Free energy of the three-state Potts antiferromagnet on the stacked Lieb lattice with two types of bond

The infinite stacked Lieb lattice has sites A, B and C in each cell (x,y,z). With a bare letter meaning cell 0, the bonds of type 1 are the translates of A–B, A–B(−1,0,0), A–C and A–C(0,−1,0); those of type 2 are the translates of A–A(0,0,1), B–B(0,0,1) and C–C(0,0,1). Each site has one of the colours a, b, c, and δᵢⱼ is 1 for equal colours and 0 otherwise. The Boltzmann weight has a factor (1/6)^δᵢⱼ for each bond of type 1 and (1/2)^δᵢⱼ for each bond of type 2. Z sums these weights on a box of N sites with free boundaries. Bound p = lim (ln Z)/N, which is −βf per site.

Bounds are rounded outwards (lower ones down, upper ones up). Gaps and percentages come from the printed numbers.

Label sublattices by z mod 2, and give the states a, b, c independent probabilities (14/159, 1/318, 289/318) on A₀; (14/159, 289/318, 1/318) on A₁; (27/85, 57/85, 1/85) on B₀ and C₀; (27/85, 1/85, 57/85) on B₁ and C₁. By Gibbs–Bogoliubov, p is at least any state's entropy plus its mean log weight, here 0.56267 + 0.05436 ln(1/6) + 0.08228 ln(1/2), so p ≥ 0.4082.

Order the sites by z, then y, then x, then letter, and write the weight as a product of one factor W per site, which depends on that site and on a few earlier ones, its shield. Summing over the last site turns its W into a number R(shield), and so on backwards, so each site multiplies Z by between min R and max R. Moving a positive factor from some sites in one W to their translates in another leaves p unchanged, and can make R more even. Each site is numbered 0, and its shield 1, 2, … is the first k of its list, but always includes those before the semicolon, with which it interacts.
A: B(−1,0,0), C(0,−1,0), A(0,0,−1); C(0,0,−1), B(0,0,−1), C(1,−1,0), A(0,1,−1), A(1,0,−1), B(0,1,−1)
B: A, B(0,0,−1); C(1,−1,0), A(1,0,−1), C(1,0,−1), B(1,0,−1), C(2,−1,0), A(1,1,−1), A(2,0,−1)
C: A, C(0,0,−1); A(0,1,−1), B(0,1,−1), C(0,1,−1), B(−1,1,−1), C(−1,0,0), A(1,1,−1), A(0,2,−1)
Shield states are listed up to permuting the colours.

With nothing moved, only the sites that interact with site 0 matter.
A: W = (1/6)^(δ₀₁ + δ₀₂) · (1/2)^δ₀₃, so R(aaa) = 1/72 + 2 = 145/72, R(aab) = 1/36 + 1/2 + 1 = 55/36, R(aba) = R(abb) = 1/12 + 1/6 + 1 = 5/4, R(abc) = 2×1/6 + 1/2 = 5/6.
B: W = (1/6)^δ₀₁ · (1/2)^δ₀₂, so R(aa) = 1/12 + 2 = 25/12, R(ab) = 1/6 + 1/2 + 1 = 5/3.
C: W = (1/6)^δ₀₁ · (1/2)^δ₀₂, so R(aa) = 1/12 + 2 = 25/12, R(ab) = 1/6 + 1/2 + 1 = 5/3.
Hence 5/6 × 5/3 × 5/3 ≤ e^(3p) ≤ 145/72 × 25/12 × 25/12, and 0.279 ≤ p ≤ 0.723.

At k = 3, move factors from 1,2 of A to 0,3 of B.
A: W = (1/6)^(δ₀₁ + δ₀₂) · (1/2)^δ₀₃ · (2/3)^δ₁₂, so R(aaa) = 1/108 + 2×2/3 = 145/108, R(aab) = 1/54 + 1/3 + 2/3 = 55/54, R(aba) = R(abb) = 1/12 + 1/6 + 1 = 5/4, R(abc) = 2×1/6 + 1/2 = 5/6.
B: W = (1/6)^δ₀₁ · (1/2)^δ₀₂ · (3/2)^δ₀₃, so R(aaa) = 1/8 + 2 = 17/8, R(aab) = 1/12 + 3/2 + 1 = 31/12, R(aba) = 1/4 + 1/2 + 1 = 7/4, R(abb) = 1/6 + 3/4 + 1 = 23/12, R(abc) = 1/6 + 1/2 + 3/2 = 13/6.
C: W = (1/6)^δ₀₁ · (1/2)^δ₀₂, so R(aaa) = R(aab) = 1/12 + 2 = 25/12, R(aba) = R(abb) = R(abc) = 1/6 + 1/2 + 1 = 5/3.
Hence 5/6 × 7/4 × 5/3 ≤ e^(3p) ≤ 145/108 × 31/12 × 25/12, and 0.296 ≤ p ≤ 0.660.

At k = 5, move factors from 1,2 of A to 0,3 of B; 1,2 of B to 0,5 of A and 1,2 of C to 0,4 of A.
A: W = (1/6)^(δ₀₁ + δ₀₂) · (1/2)^δ₀₃ · (5/7)^δ₁₂ · (6/5)^δ₀₅ · (5/4)^δ₀₄. The 41 sums run from R(abcab) = 0.2083 + 0.2000 + 0.5000 = 0.9083 to R(aaabb) = 0.0099 + 1.0714 + 0.7143 ≈ 1.796.
B: W = (1/6)^δ₀₁ · (1/2)^δ₀₂ · (7/5)^δ₀₃ · (5/6)^δ₁₂. The 41 sums run from R(abaaa) = 7/30 + 1/2 + 1 = 26/15 to R(aabaa) = 5/72 + 7/6 + 5/6 = 149/72.
C: W = (1/6)^δ₀₁ · (1/2)^δ₀₂ · (4/5)^δ₁₂, and R = 1/15 + 2×4/5 = 5/3 always.
Hence, rounding outwards, 0.9083 × 26/15 × 5/3 ≤ e^(3p) ≤ 1.796 × 149/72 × 5/3, and 0.321 ≤ p ≤ 0.608.

Next, arbitrary moved factors are optimized for each side separately, the lower one by a local search. The upper bound is then the Markov entropy decomposition, which replaces the entropy per site by that of a site given its shield. Gaps are relative to Δ = p − 0.0712, the gain over uniformly random states, which is 0.437 at the midpoint of the best bounds.
k | shield states | p ≥ | p ≤ | gap/Δ | time
2 | 9 | 0.279 | 0.723 | 102% | 0.08 s
3 | 15 | 0.321 | 0.643 | 74% | 0.06 s
4 | 42 | 0.381 | 0.597 | 49% | 0.07 s
5 | 123 | 0.406 | 0.575 | 39% | 0.2 s
6 | 366 | 0.439 | 0.567 | 29% | 0.3 s
7 | 1,095 | 0.449 | 0.563 | 26% | 0.6 s
8 | 3,282 | 0.459 | 0.560 | 23% | 3 s
9 | 9,843 | 0.464 | 0.553 | 20% | 16 s

Adding C(0,0,−1) for A, A(1,0,−1) for B and B(0,1,−1) for C at k = 4 divides the gap by 1.5, while adding A(1,0,−1) for A, A(1,1,−1) for B and A(1,1,−1) for C at k = 8 removes 11% of it. The table's lower bounds first beat the product state's at k = 6. The Bethe approximation, 0.4952, is not excluded by the bounds. At k = 6, the upper bound is 0.723 with nothing moved, no better with one-site factors, 0.577 with pairs and 0.567 with triples, as with all factors.

The local distribution that attains the k = 9 upper bound has, uncertified, ⟨δᵢⱼ⟩ = 0.042 on type 1 and ⟨δᵢⱼ⟩ = 0.095 on type 2, against 0.041 and 0.082 in the product state.